A relativistic kinetic energy with a linear-plus-quartic potential in three dimensions

(a) A particle in three dimensions has H = √(p² + M²) + V with M = 2 and V = r⁴/2 + r/4 (ħ = c = 1). Enclose its lowest energy E₀.
(b) As in (a), with V = r⁴/2 + r/2.
(c) As in (a), with V = r⁴/2 + 4r.

Bounds are rounded outwards (lower ones down, upper ones up), and Kato's constant is rounded down. Gaps and percentages come from the rounded numbers as printed.

(a) As e^(−t|p|) preserves positivity, Barta's |p| ≥ (|p|φ)/φ holds for φ > 0. On the Poisson kernel b(b² + r²)^(−2), and on its integral over b, |p| acts as −∂/∂b. By Cauchy–Schwarz, √(p² + M²) ≥ k|p| + M√(1 − k²) for 0 ≤ k ≤ 1.

Kato's inequality has the constant 2/π > 5/8 here, so |p| ≥ (5/8)/r. With k = 5/13 and U = V + (5/13)((5/8)/r),
  r(U − 3/5) = r⁵/2 + r²/4 − 3r/5 + 25/104 = r(r − 2/3)²(r²/2 + 2r/3 + 2/3) + (91/108)(r − 242/455)² + 997/491400 ≥ 0
so E₀ ≥ 3/5 + 24/13 = 159/65 > 2.44.

φ = (1 + r²)^(−1) gives |p| ≥ 2/(1 + r²). With k = 3/5 and U = V + (3/5)(2/(1 + r²)),
  (r² + 1)(U − 43/40) = r⁶/2 + r⁴/2 + r³/4 − 43r²/40 + r/4 + 1/8 = (r − 2/3)²(r⁴/2 + 2r³/3 + 7r²/6 + 45r/32 + 9/32) + 89r³/864 + r²/4320 ≥ 0
so E₀ ≥ 43/40 + 8/5 = 107/40 > 2.67.

φ = (1 + r²)^(−2) gives |p| ≥ (3 − r²)/(1 + r²). With k = 3/5 and U = V + (3/5)((3 − r²)/(1 + r²)),
  (r² + 1)(U − 31/25) = r⁶/2 + r⁴/2 + r³/4 − 46r²/25 + r/4 + 14/25 = r(r − 4/5)²(r³/2 + 4r²/5 + 73r/50 + 1037/500) + (68/125)(r − 1)² + 133r/12500 + 2/125 ≥ 0
so E₀ ≥ 31/25 + 8/5 = 71/25 = 2.84.

Upper bound. The state ψ = e^(−a²r²/2) has ⟨H⟩ ≤ √(3a²/2 + 4) + 15/(8a⁴) + 1/(2√π·a), by concavity of the root. That is least near a = 1.59, and a = 3/2 gives E₀ ≤ √118/4 + 10/27 + 1/(3√π) < 3.28.

So 2.84 ≤ E₀ ≤ 3.28, a gap of 36% of the height above M + min V (1.21). Numerically (uncertified) E₀ ≈ 3.210. On the same scale the lower bounds 2.44, 2.67 and 2.84 miss it by 64%, 45% and 31%, and the upper by 5.8%.

(b) Kato's inequality has the constant 2/π > 5/8 here, so |p| ≥ (5/8)/r. With k = 5/13 and U = V + (5/13)((5/8)/r),
  r(U − 3/4) = r⁵/2 + r²/2 − 3r/4 + 25/104 = r(r − 1/2)²(r²/2 + r/2 + 3/8) + (3/4)(r − 9/16)² + 41/13312 ≥ 0
so E₀ ≥ 3/4 + 24/13 = 135/52 > 2.59.

φ = (9/16 + r²)^(−1) gives |p| ≥ (3/2)/(9/16 + r²). With k = 3/5 and U = V + (3/5)((3/2)/(9/16 + r²)),
  (16r² + 9)(U − 41/32) = 8r⁶ + 9r⁴/2 + 8r³ − 41r²/2 + 9r/2 + 459/160 = (r − 3/4)²(8r⁴ + 1088r³/135 + 544r²/45 + 108r/5 + 51/10) + 532r⁵/135 ≥ 0
so E₀ ≥ 41/32 + 8/5 = 461/160 > 2.88.

φ = (1 + r²)^(−2) gives |p| ≥ (3 − r²)/(1 + r²). With k = 3/5 and U = V + (3/5)((3 − r²)/(1 + r²)),
  (r² + 1)(U − 36/25) = r⁶/2 + r⁴/2 + r³/2 − 51r²/25 + r/2 + 9/25 = (r − 4/5)²(r⁴/2 + 4r³/5 + 359r²/256 + 35r/16 + 9/16) + 369r⁴/6400 + 177r³/4000 ≥ 0
so E₀ ≥ 36/25 + 8/5 = 76/25 = 3.04.

Upper bound. The state ψ = e^(−a²r²/2) has ⟨H⟩ ≤ √(3a²/2 + 4) + 15/(8a⁴) + 1/(√π·a), by concavity of the root. That is least near a = 1.63, and a = 5/3 gives E₀ ≤ 7√6/6 + 243/1000 + 3/(5√π) < 3.44.

So 3.04 ≤ E₀ ≤ 3.44, a gap of 29% of the height above M + min V (1.38). Numerically (uncertified) E₀ ≈ 3.384. On the same scale the lower bounds 2.59, 2.88 and 3.04 miss it by 58%, 37% and 25%, and the upper by 4.1%.

(c) Kato's inequality has the constant 2/π > 5/8 here, so |p| ≥ (5/8)/r. With k = 3/5 and U = V + (3/5)((5/8)/r),
  r(U − 12/5) = r⁵/2 + 4r² − 12r/5 + 3/8 = (96/25)(r − 5/16)² + r⁵/2 + 4r²/25 ≥ 0
so E₀ ≥ 12/5 + 8/5 = 4.

φ = (81/400 + r²)^(−1) gives |p| ≥ (9/10)/(81/400 + r²). With k = 4/5 and U = V + (4/5)((9/10)/(81/400 + r²)),
  (400r² + 81)(U − 7/2) = 200r⁶ + 81r⁴/2 + 1600r³ − 1400r² + 324r + 9/2 = (r − 1/2)²[(r − 3/2)²(200r² + 1856r/3 + 8) + 328r³/3 + 1198r²] + 72r⁵ + 637r⁴/2 ≥ 0
so E₀ ≥ 7/2 + 6/5 = 47/10 = 4.7.

φ = (25/64 + r²)^(−2) gives |p| ≥ (15/8 − 8r²/5)/(25/64 + r²). With k = 4/5 and U = V + (4/5)((15/8 − 8r²/5)/(25/64 + r²)),
  (64r² + 25)(U − 96/25) = 32r⁶ + 25r⁴/2 + 256r³ − 8192r²/25 + 100r = r(r − 1/2)²(32r³ + 32r² + 73r/2 + 13311/400) + (100489/400)r(r − 383/634)² ≥ 0
so E₀ ≥ 96/25 + 6/5 = 126/25 = 5.04.

Upper bound. The state ψ = e^(−a²r²/2) has ⟨H⟩ ≤ √(3a²/2 + 4) + 15/(8a⁴) + 8/(√π·a), by concavity of the root. That is least near a = 2.28, and a = 5/2 gives E₀ ≤ √214/4 + 6/125 + 16/(5√π) < 5.52.

So 5.04 ≤ E₀ ≤ 5.52, a gap of 14% of the height above M + min V (3.36). Numerically (uncertified) E₀ ≈ 5.356. On the same scale the lower bounds 4.00, 4.70 and 5.04 miss it by 40%, 20% and 9.4%, and the upper by 4.9%.